The saturation field of a Heisenberg magnet on an infinite decorated chain of three sites per cell

Site i has spin sᵢ and spin vector Sᵢ (ħ = 1). H is the sum of h over all shifts of the site numbers by multiples of 3. When −BΣᵢ Sᵢᶻ is added, the fully polarized state is a ground state exactly when B ≥ B*. Enclose B* for
  (a) h = 2S₁·S₂ + S₁·S₄ + 2S₂·S₃ + 2S₃·S₄ + S₃·S₆, with all spins 3/2
  (b) h = S₁·S₂ + S₁·S₄ + S₂·S₃ + S₃·S₄ + S₃·S₆, with all spins 1/2
  (c) h = S₁·S₂ + S₁·S₄ + S₂·S₃ + S₃·S₄ + S₃·S₆, with spin 1/2 on sites 1 and 3; 5/2 on site 2
  (d) h = 3S₁·S₂ + 3S₁·S₄ + S₂·S₃ + 3S₃·S₄ + 3S₃·S₆, with all spins 1/2

Bounds are rounded outwards (lower ones down, upper ones up). Percentages come from the rounded numbers as printed.

(a) Put nᵢ = sᵢ − Sᵢᶻ ≥ 0 and let J be the couplings. Counted from the polarized state, the energy is Σ Jnᵢnⱼ + Σ (B − Σⱼ Jsⱼ)nᵢ plus the transverse exchange. With |A|² = A†A, that exchange is the cross part of W/2, where
  W = (4/7)|S₁⁺ + 2S₂⁺|² + (1/7)|2S₁⁺ + 3S₂⁺|² + |S₁⁺ + S₄⁺|² + (4/7)|2S₂⁺ + S₃⁺|² + (1/7)|3S₂⁺ + 2S₃⁺|² + 2|S₃⁺ + S₄⁺|² + |S₃⁺ + S₆⁺|² + translates.
The rest of W is Σ κᵢSᵢ⁻Sᵢ⁺, and Sᵢ⁻Sᵢ⁺ = nᵢ(2sᵢ + 1 − nᵢ) ≤ 2sᵢnᵢ. Both W and Σ Jnᵢnⱼ are nonnegative and can be dropped. So no number of flips lowers the energy once B ≥ Σⱼ Jsⱼ + κᵢsᵢ at every site:
site | Σⱼ Jsⱼ | κᵢ | field
1 | 9 | 4/7 + 4/7 + 1 + 1 + 2 = 36/7 | 117/7
2 | 6 | 16/7 + 9/7 + 16/7 + 9/7 = 50/7 | 117/7
3 | 9 | 4/7 + 4/7 + 2 + 1 + 1 = 36/7 | 117/7
So B* ≤ 117/7.

One magnon, made by Σ uᵢSᵢ⁻, lowers the energy if B < Σ Jsᵢsⱼ(uᵢ − uⱼ)²/Σ sᵢuᵢ². With u = (5, −3, 5), changing sign from cell to cell,
  B* ≥ [9·8² + 9·10²]/[3·5² + (3/2)·3²] = 984/59 ≥ 16.6779.

Hence 16.6779 ≤ B* ≤ 16.7143, a gap of 0.22% of the lower bound.

(b) Now
  W = (2/13)|S₁⁺ + 2S₂⁺|² + (3/13)|S₁⁺ + 3S₂⁺|² + |S₁⁺ + S₄⁺|² + (2/13)|2S₂⁺ + S₃⁺|² + (3/13)|3S₂⁺ + S₃⁺|² + |S₃⁺ + S₄⁺|² + |S₃⁺ + S₆⁺|² + translates.
It is enough that B reach these fields:
site | Σⱼ Jsⱼ | κᵢ | field
1 | 2 | 2/13 + 3/13 + 1 + 1 + 1 = 44/13 | 48/13
2 | 1 | 8/13 + 27/13 + 8/13 + 27/13 = 70/13 | 48/13
3 | 2 | 2/13 + 3/13 + 1 + 1 + 1 = 44/13 | 48/13
So B* ≤ 48/13.

With u = (3, −1, 3), changing sign from cell to cell,
  B* ≥ [(1/2)·4² + (3/4)·6²]/[3² + (1/2)·1²] = 70/19 ≥ 3.6842.

Hence 3.6842 ≤ B* ≤ 3.6924, a gap of 0.22% of the lower bound.

(c) Now
  W = |S₁⁺ + S₂⁺|² + |S₁⁺ + S₄⁺|² + |S₂⁺ + S₃⁺|² + |S₃⁺ + S₄⁺|² + |S₃⁺ + S₆⁺|² + translates.
It is enough that B reach these fields:
site | Σⱼ Jsⱼ | κᵢ | field
1 | 4 | 1 + 1 + 1 + 1 = 4 | 6
2 | 1 | 1 + 1 = 2 | 6
3 | 4 | 1 + 1 + 1 + 1 = 4 | 6
So B* ≤ 6.

With u = (5, −1, 5), changing sign from cell to cell,
  B* ≥ [(5/2)·6² + (3/4)·10²]/[5² + (5/2)·1²] = 6. The bounds meet, so B* = 6.

(d) Now
  W = (3/4)|S₁⁺ + 4S₂⁺|² + 3|S₁⁺ + S₄⁺|² + (1/4)|4S₂⁺ + S₃⁺|² + (1/2)|3S₃⁺ + 2S₄⁺|² + 3|S₃⁺ + S₆⁺|² + translates.
It is enough that B reach these fields:
site | Σⱼ Jsⱼ | κᵢ | field
1 | 6 | 3/4 + 3 + 3 + 2 = 35/4 | 83/8
2 | 2 | 12 + 4 = 16 | 10
3 | 5 | 1/4 + 9/2 + 3 + 3 = 43/4 | 83/8
So B* ≤ 83/8.

With u = (4, −1, 3), changing sign from cell to cell,
  B* ≥ [(3/4)·5² + (3/4)·8² + (1/4)·4² + (3/4)·7² + (3/4)·6²]/[(1/2)·4² + (1/2)·1² + (1/2)·3²] = 269/26 ≥ 10.3461.

Hence 10.3461 ≤ B* ≤ 10.375, a gap of 0.28% of the lower bound.